Consistent marginals for the spin-½ XXZ J₁–J₂ chain with a field along z and off-diagonal exchange

Each site n ∈ ℤ has a spin Sₙ of length ½ (ħ = 1), and

H = Σₙ [SˣₙSˣₙ₊₁ + SʸₙSʸₙ₊₁ + 2 SᶻₙSᶻₙ₊₁ + 0.5 (SˣₙSˣₙ₊₂ + SʸₙSʸₙ₊₂ + SᶻₙSˣₙ₊₁ + SˣₙSᶻₙ₊₁) + SᶻₙSᶻₙ₊₂ − 0.5 Sᶻₙ].

Bound the ground-state energy per site, e, by requiring a cluster's density matrix to look translation invariant.

Gaps and percentages come from the printed, rounded numbers, unless stated otherwise.

On S₁S₂S₃, sharing each term equally among its copies gives

K = (1/2) (Sˣ₁Sˣ₂ + Sʸ₁Sʸ₂ + Sˣ₂Sˣ₃ + Sʸ₂Sʸ₃ + Sˣ₁Sˣ₃ + Sʸ₁Sʸ₃) + Sᶻ₁Sᶻ₂ + Sᶻ₂Sᶻ₃ + Sᶻ₁Sᶻ₃ − (1/6) (Sᶻ₁ + Sᶻ₂ + Sᶻ₃) + (1/4) (Sᶻ₁Sˣ₂ + Sˣ₁Sᶻ₂ + Sᶻ₂Sˣ₃ + Sˣ₂Sᶻ₃),

whose translates add up to H. The lowest of the 8 levels of K is −0.59432. So e ≥ −0.59432 (bounds are verified and rounded outwards). Averaged over translations, the true state has the same reduced density matrix (marginal) on S₁S₂ and S₂S₃, and minimizing ⟨K⟩ under that condition raises the bound to −0.58824. To see what matters, each row below requires one more operator to have the same mean on all its copies in the cluster. Each was picked for its gain and simplicity, from up to 13 tried at that step.

operator | copies' means in the previous optimal density matrix | e ≥ | part of the full gain so far
Sᶻₙ | 0.33, −0.17, 0.33 | −0.58884 | 90%
Sˣₙ | 0.018, −0.040, 0.018 | −0.58835 | 98%

The multipliers of these conditions add terms that cancel between translates. Rounded, they give the certificate

K′ = 0.5 (Sˣ₁Sˣ₂ + Sʸ₁Sʸ₂) + 0.5 (Sˣ₂Sˣ₃ + Sʸ₂Sʸ₃) + Sᶻ₁Sᶻ₂ + Sᶻ₂Sᶻ₃ + 0.5 (Sˣ₁Sˣ₃ + Sʸ₁Sʸ₃) + Sᶻ₁Sᶻ₃ − 0.162 Sᶻ₁ − 0.176 Sᶻ₂ − 0.162 Sᶻ₃ + 0.25 (Sᶻ₁Sˣ₂ + Sˣ₁Sᶻ₂) + 0.25 (Sᶻ₂Sˣ₃ + Sˣ₂Sᶻ₃) + 0.008 Sˣ₁ − 0.016 Sˣ₂ + 0.008 Sˣ₃.

The lowest of the 8 levels of K′ is −0.588363. So e ≥ −0.58837. The last row's −0.58835 uses the multipliers before rounding, and the full −0.58824 uses all the conditions, in separate certificates.

On S₁…S₄, equal shares give −0.696, and equal marginals on S₁S₂S₃ and S₂S₃S₄ give −0.530.

operator | copies' means in the previous optimal density matrix | e ≥ | part of the full gain so far | lost if only this row is dropped (from unrounded values)
SᶻₙSᶻₙ₊₁ | −0.23, 0.08, −0.23 | −0.577 | 72% | 15%
Sᶻₙ | 0.23, 0.001, 0.001, 0.23 | −0.563 | 80% | 14%
SˣₙSˣₙ₊₁ + SʸₙSʸₙ₊₁ | −0.23, 0.002, −0.23 | −0.552 | 87% | 12%
SᶻₙSˣₙ₊₁Sˣₙ₊₂ | −0.061, −0.019 | −0.546 | 90% | 8%
SˣₙSˣₙ₊₂ + SʸₙSʸₙ₊₂ | −0.05, 0.03 | −0.540 | 94% | 4%
SˣₙSᶻₙ₊₁ | −0.048, −0.006, 0.007 | −0.538 | 95% | 1%

Rounded, the multipliers of these conditions give

K″ = 0.18 (Sˣ₁Sˣ₂ + Sʸ₁Sʸ₂) + 0.46 (Sˣ₂Sˣ₃ + Sʸ₂Sʸ₃) + 0.36 (Sˣ₃Sˣ₄ + Sʸ₃Sʸ₄) + 0.42 Sᶻ₁Sᶻ₂ + 1.08 Sᶻ₂Sᶻ₃ + 0.5 Sᶻ₃Sᶻ₄ + 0.08 (Sˣ₁Sˣ₃ + Sʸ₁Sʸ₃) + 0.42 (Sˣ₂Sˣ₄ + Sʸ₂Sʸ₄) + 0.5 Sᶻ₁Sᶻ₃ + 0.5 Sᶻ₂Sᶻ₄ − 0.14 Sᶻ₁ − 0.14 Sᶻ₂ − 0.2 Sᶻ₃ − 0.02 Sᶻ₄ + 0.16 (Sᶻ₁Sˣ₂ + Sˣ₁Sᶻ₂) + 0.18 (Sᶻ₂Sˣ₃ + Sˣ₂Sᶻ₃) + 0.16 (Sᶻ₃Sˣ₄ + Sˣ₃Sᶻ₄) − 0.5 Sᶻ₁Sˣ₂Sˣ₃ + 0.5 Sᶻ₂Sˣ₃Sˣ₄ − 0.06 Sˣ₁Sᶻ₂ − 0.02 Sˣ₂Sᶻ₃ + 0.08 Sˣ₃Sᶻ₄.

The lowest of the 16 levels of K″ is −0.5442. So e ≥ −0.545. The last row's −0.538 uses the multipliers before rounding, and the full −0.530 uses all the conditions, in separate certificates.

Matrix-product states of bond dimension χ give e ≤ −0.504 (χ = 2), −0.5133 (χ = 4), −0.5149 (χ = 8) and −0.5152 (χ = 16 to 32). The best product state found has −0.3501, so the correlation energy is about 0.1651. The table's three lower bounds impose no condition, equal means for the terms of H, and equal marginals. The gap from the third to −0.5152 is given relative to the correlation energy.

cluster | states | no condition | terms of H | marginals | gap | time
S₁S₂S₃ | 8 | −0.59432 | −0.58884 | −0.58824 | 44% | 0.4 s
S₁…S₄ | 16 | −0.696 | −0.551 | −0.530 | 9.0% | 0.02 s
S₁…S₅ | 32 | −0.601 | −0.536 | −0.5246 | 5.7% | 0.04 s
S₁…S₆ | 64 | −0.612 | −0.530 | −0.5212 | 3.6% | 0.2 s
S₁…S₇ | 128 | −0.580 | −0.527 | −0.5203 | 3.1% | 3 s

Hence −0.5203 ≤ e ≤ −0.5152. The lower bound comes from the marginals on S₁…S₇, by a separate certificate that is not printed. On S₁…S₇, operators outside H close 57% of the gap left at −0.527.

uncertified mean | optimum on 3 spins | on 7 | trial state
SˣₙSˣₙ₊₁ + SʸₙSʸₙ₊₁ | −0.168 | −0.267 | −0.259
SᶻₙSᶻₙ₊₁ | −0.084 | −0.141 | −0.137
SˣₙSˣₙ₊₂ + SʸₙSʸₙ₊₂ | −0.158 | 0.072 | 0.056
SᶻₙSᶻₙ₊₂ | −0.080 | 0.042 | 0.035
Sᶻₙ | 0.165 | 0.068 | 0.058
SᶻₙSˣₙ₊₁ + SˣₙSᶻₙ₊₁ | −0.020 | −0.030 | −0.032
Sˣₙ | −0.003 | 0.0003 | −0.001

The optimum has entropy 1.00 bits on S₁S₂S₃ but 1.46 on S₁S₂, a drop that no translation-invariant state can have. On S₁…S₇ the drop is 0.39 bits.

With coefficient g on O = SᶻₙSˣₙ₊₁ + SˣₙSᶻₙ₊₁, equal marginals within S₁…S₆ and freshly optimized trial states with χ ≤ 16 give:

g | e ≥ | e ≤ | product state | gap | ⟨O⟩ at the optimum | in the trial state
0.25 | −0.5157 | −0.5093 | −0.3412 | 3.8% | −0.013 | −0.015
0.5 | −0.5212 | −0.5152 | −0.3501 | 3.6% | −0.031 | −0.032
0.75 | −0.5314 | −0.5255 | −0.3929 | 4.4% | −0.051 | −0.051
1 | −0.5472 | −0.5414 | −0.4536 | 6.6% | −0.077 | −0.078
1.5 | −0.6087 | −0.6057 | −0.5767 | 10% | −0.166 | −0.175